Lattice gas on the square bilayer, with V₁, V₁′ and W

The infinite square bilayer consists of the integer points (x, y, z) with z = 0 or 1, with metric R² = x² + y² + z². Each site has an occupation n = 0 or 1, and H = Σ V nᵢnⱼ + Σ W nᵢnⱼnₖ, counting each pair once, with couplings labelled by symmetry class. W acts on every image of the right triangle (0,0,0), (1,0,0), (0,1,0) (4 per site).

class | R² | example | pairs per site
1 | 1 | (0,0,0) to (1,0,0), Δz = 0 | 2
1′ | 1 | (0,0,0) to (0,0,1), Δz = ±1 | 1/2

Bound the least energy per site E₀ at each density θ from 0 to 1, for (V₁, V₁′, W) = (4, 1, 1), (−3, 3, 1), (−10, 5, 2), (4, 2, −1) and (3, −2, −1).

With spatial averages θ = ⟨n⟩, P = ⟨nᵢnⱼ⟩ and T = ⟨nᵢnⱼnₖ⟩, the energy per site is E = 2V₁P₁ + (1/2)V₁′P₁′ + 4WT. An inequality that holds in every state of a small cluster can be averaged over all the cluster's symmetry images. That makes it a linear constraint on these moments in any configuration, periodic or not. Below, a, b, c, … are the values on a cluster's sites, in order, and brackets give the classes of their pairs. Coexisting domains of two structures attain the chord between their points (θ, E). Kanamori's method proves a chord to be E₀ by writing E minus the chord as a sum of nonnegative terms.

For (4, 1, 1), E = 8P₁ + (1/2)P₁′ + 4T. A search of periodic cells suggests these structures, with moments (θ, P₁, P₁′, T):
I: the empty lattice; (0, 0, 0, 0); E = 0
II: particles only where x + y + z ≡ 0 mod 2 (4-site cell); (1/2, 0, 0, 0); E = 0
III: vacancies only at (0,0,0), (1,1,1), with periods (2,0,0), (0,2,0) (8-site cell); (3/4, 1/2, 1/2, 1/4); E = 21/4
IV: the full lattice; (1, 1, 1, 1); E = 25/2

Chord I–II is exact, as E = 8P₁ + (1/2)P₁′ + 4T ≥ 0.
On the pair a (0,0,0), b (0,0,1) [in class 1′], L₁ = ⟨(1−a)(1−b)⟩ = 1 − 2θ + P₁′ ≥ 0.
On (0,0,0), (1,0,0) [in class 1], L₂ = ⟨(1−a)(1−b)⟩ = 1 − 2θ + P₁ ≥ 0.
On the square a (0,0,0), b (1,0,0), c (0,1,0), d (1,1,0), add these lines, whose means follow the arrows:
  −(a + b + c + d) → −4θ
  abc + abd + acd + bcd → 4T
Over 2⁴ states the least sum is −2, so L₃ = 1 − 2θ + 2T ≥ 0.
Chord II–III is exact, as E − (21θ − 21/2) = (1/2)L₁ + 8L₂ + 2L₃ ≥ 0.
On (0,0,0), (1,0,0), (0,1,0) [ab, ac in class 1; abc in T], L₄ = ⟨a(1−b)(1−c)⟩ = θ − 2P₁ + T ≥ 0.
Chord III–IV is exact, as E − (29θ − 33/2) = (1/2)L₁ + 16L₂ + 4L₄ ≥ 0.

So at chemical potential μ the ground state has θ = 1/2 for 0 < μ < 21 and θ = 3/4 for 21 < μ < 29. A linear program at fixed θ also bounds E₀, starting from the range that the one-site moment leaves each term alone (Fréchet's inequalities). At the θ of II and III these already give E₀ ≥ 0 and 21/4, which they attain. The L add nothing there.

For (−3, 3, 1), E = −6P₁ + (3/2)P₁′ + 4T. The candidates are:
I: θ = 0, E = 0
V: particles only where y + z ≡ 0 mod 2 (4-site cell); (1/2, 1/4, 0, 0); E = −3/2
III: θ = 3/4, E = −5/4
IV: θ = 1, E = −1/2

Chord I–V is exact, as E + 3θ = 3L₄ + (3/2)P₁′ + T ≥ 0.
Chord V–III is exact, as E − (θ − 2) = (3/2)L₁ + (1/2)L₃ + 3L₄ ≥ 0.
Chord III–IV is exact, as E − (3θ − 7/2) = (3/2)L₁ + 2L₂ + 4L₄ ≥ 0.
So θ = 1/2 for −3 < μ < 1 and θ = 3/4 for 1 < μ < 3. At θ = 1/2 the linear program's bound, with Fréchet's inequalities always kept, drops from −3/2 to −3 without L₄. No other single L matters there.

For (−10, 5, 2), E = −20P₁ + (5/2)P₁′ + 8T. The candidates are:
I: θ = 0, E = 0
VI: particles only where z ≡ 0 mod 2 (2-site cell); (1/2, 1/2, 0, 1/2); E = −6
IV: θ = 1, E = −19/2

On the sites of L₂, L₅ = ⟨b(1−a)⟩ = θ − P₁ ≥ 0.
Chord I–VI is exact, as E + 12θ = 8L₄ + 4L₅ + (5/2)P₁′ ≥ 0.
Chord VI–IV is exact, as E − (−7θ − 5/2) = (5/2)L₁ + 8L₄ + 4L₅ ≥ 0.
So θ = 1/2 for −12 < μ < −7. At θ = 1/2 the linear program's bound drops from −6 to −10 without L₄. No other single L matters there.

For (4, 2, −1), E = 8P₁ + P₁′ − 4T. The candidates are:
I: θ = 0, E = 0
II: θ = 1/2, E = 0
IV: θ = 1, E = 5

On the sites of L₄, ⟨ab(1−c) + ac(1−b)⟩ = 2P₁ − 2T, so L₆ = P₁ − T ≥ 0.
Chord I–II is exact, as E = 4L₆ + 4P₁ + P₁′ ≥ 0.
Chord II–IV is exact, as E − (10θ − 5) = L₁ + 4L₂ + 4L₆ ≥ 0.
So θ = 1/2 for 0 < μ < 10. At θ = 1/2 the linear program's bound drops from 0 to −2 without L₆. No other single L matters there.

For (3, −2, −1), E = 6P₁ − P₁′ − 4T. The candidates are:
I: θ = 0, E = 0
VII: particles only where x + y ≡ 0 mod 2 (4-site cell); (1/2, 0, 1/2, 0); E = −1/2
IV: θ = 1, E = 1

On the sites of L₁, L₇ = ⟨b(1−a)⟩ = θ − P₁′ ≥ 0.
Chord I–VII is exact, as E + θ = 4L₆ + L₇ + 2P₁ ≥ 0.
Chord VII–IV is exact, as E − (3θ − 2) = 2L₂ + 4L₆ + L₇ ≥ 0.
So θ = 1/2 for −1 < μ < 3. At θ = 1/2 the linear program's bound drops from −1/2 to −5/2 without L₆. No other single L matters there.

The searches whose results were kept took 0.7 s.